Moment bounds for a linear bridge between formally t₂g¹ and t₂g⁵ ions

The cluster has eight orbitals and 10 electrons, with model parameters in eV:
- ion A: orbitals xz, yz and xy at ε = 1.4, with xz raised by 1; U = 5, J = 0.8
- ligand L: orbitals x and y at ε = −8; U = 4, J = 0.8
- ion B: orbitals xz, yz and xy at ε = −12, with xz raised by 1; U = 5, J = 0.8
Each atom has Σ εᵢnᵢ + U Σ nᵢ↑nᵢ↓, plus Kanamori's (U − 5J/2)nᵢnⱼ − 2J Sᵢ·Sⱼ + J(c†ᵢ↑c†ᵢ↓cⱼ↓cⱼ↑ + h.c.) for each pair of its orbitals. The hopping −t Σσ (c†ᵢσ cⱼσ + h.c.) has t = 0.4 for A(xz)–L(x), A(yz)–L(y), B(xz)–L(x) and B(yz)–L(y).

E(S) is this finite model's lowest energy with total spin S, measured from −39.6 eV, the rounded minimum without hopping. Do high-degree operators on single atoms or bilinears between atoms give the better lower bound?

Bounds are rounded outwards (lower ones down, upper ones up). Gaps and percentages come from the printed numbers, and those marked ≤ are rounded up.

Writing n(s) for n electrons with spin s, the interacting atoms have these lowest energies at and near their fillings:
- A: 0(0) at 0; 1(1/2) at 1.4; 2(0) at 7; 2(1) at 5.4
- L: 2(0) at −12.8; 2(1) at −14.4; 3(1/2) at −16; 4(0) at −16
- B: 4(0) at −26.4; 4(1) at −27.4; 5(1/2) at −25; 6(0) at −19

Without hopping, a lowest state has 1(1/2) on A, 4(0) on L and 5(1/2) on B, at 1.4 − 16 − 25. With it, numerical eigenvectors give E(0) ≤ −0.15996, E(1) ≤ −0.15998, E(2) ≤ 1.4357 and E(3) ≤ 8.7979. For certified lower bounds we minimize ⟨H⟩ over symmetric moments that make ⟨X†Y⟩ positive semidefinite for X and Y in one list for the whole cluster, in a state annihilated by Σnᵢ − 10 and by the total Sᶻ − S and S⁺. The list always has 1, c, c† and the bilinears within each atom.

One route adds the bilinears between atoms, which gives the D, Q and G conditions. The other makes each interacting atom's density matrix positive, and adds the spin-½ parts of its cubic operators c†cc and quintic ones c†c†ccc, with adjoints, in which just one orbital, a hopping one, appears an odd number of times. For example, with A's orbitals numbered in order, the commutator of c₁↑ with that atom's energy is 2.4c₁↑ + 5n₁↓c₁↑ + 2.6n₂↑c₁↑ + 3.4n₂↓c₁↑ − 0.8S⁻₂c₁↓ + 0.8c†₁↓c₂↓c₂↑ + 2.6n₃↑c₁↑ + 3.4n₃↓c₁↑ − 0.8S⁻₃c₁↓ + 0.8c†₁↓c₃↓c₃↑. Spin dressing adds Sᶻc↑ + S⁻c↓, with an ion's spin and another atom's hopping electron.

constraints | moments for each S | seconds | E(0) ≥ | E(1) ≥ | gap/|E(0)|
atomic density matrices | 185, 383 | 0.4 | −0.1860 | −0.1855 | 16%
those + cubic | 467, 947 | 1.2 | −0.1723 | −0.16036 | 7.7%
those + cubic + quintic | 2609, >3600 | 8.1 | −0.1718 | not solved | 7.4%
DQG | 280, 678 | 0.8 | −0.16039 | −0.16002 | 0.27%
DQG + atomic density matrices | 341, 803 | 1.1 | −0.16028 | −0.16002 | 0.20%
both routes | 2693, >3600 | 8.4 | −0.16010 | not solved | 0.088%
both + spin dressing | 3051, >3600 | 13 | −0.16005 | not solved | 0.056%

For the singlet, which hopping takes down to −0.160 eV, DQG ends within 0.43 meV, while the atomic route leaves 11.84 meV. These are some uncertified optimal moments for S = 0, each rounded on its own, where a hop is Σσ (c†c + h.c.).

mean of | first row | with cubic | DQG | last row | trial state, symmetrized
electrons in A(xz) | 0.014 | 0.012 | 0.011 | 0.011 | 0.011
electrons in A(yz) | 0.029 | 0.024 | 0.019 | 0.018 | 0.018
electrons in A(xy) | 1.000 | 1.000 | 1.000 | 1.000 | 1.000
electrons in L(x) | 1.978 | 1.981 | 1.985 | 1.985 | 1.985
electrons in L(y) | 1.979 | 1.982 | 1.982 | 1.983 | 1.983
electrons in B(xz) | 1.003 | 1.002 | 1.004 | 1.004 | 1.004
electrons in B(yz) | 1.997 | 1.999 | 1.999 | 1.999 | 1.999
electrons in B(xy) | 2.000 | 2.000 | 2.000 | 2.000 | 2.000
spin squared on A | 0.804 | 0.788 | 0.778 | 0.778 | 0.778
spin squared on B | 0.750 | 0.750 | 0.748 | 0.748 | 0.748
hop A(xz)–L(x) | 0.318 | 0.295 | 0.292 | 0.291 | 0.291
hop A(yz)–L(y) | 0.406 | 0.375 | 0.367 | 0.366 | 0.365
hop L(x)–B(xz) | 0.200 | 0.180 | 0.130 | 0.130 | 0.130
hop L(y)–B(yz) | 0.016 | 0.009 | 0.009 | 0.008 | 0.008
spin product of A and B | −0.761 | −0.755 | −0.751 | −0.751 | −0.751

Scaling every hopping changes the comparison as follows.

S | factor | E(S) ≤ | with cubic | gap | DQG | gap
0 | 0.25 | −0.010062 | −0.01079 | 7.2% | −0.010066 | ≤0.04%
0 | 0.5 | −0.040199 | −0.0432 | 7.5% | −0.040227 | ≤0.07%
0 | 2 | −0.6264 | −0.6817 | 8.8% | −0.6323 | 0.94%
0 | 4 | −2.3100 | −2.539 | 9.9% | −2.3470 | 1.6%
1 | 0.25 | −0.010062 | −0.010065 | ≤0.03% | −0.010064 | ≤0.02%
1 | 0.5 | −0.040200 | −0.040222 | ≤0.06% | −0.040204 | ≤0.01%
1 | 2 | −0.62697 | −0.6334 | 1.0% | −0.62755 | 0.093%
1 | 4 | −2.3204 | −2.3967 | 3.3% | −2.3263 | 0.25%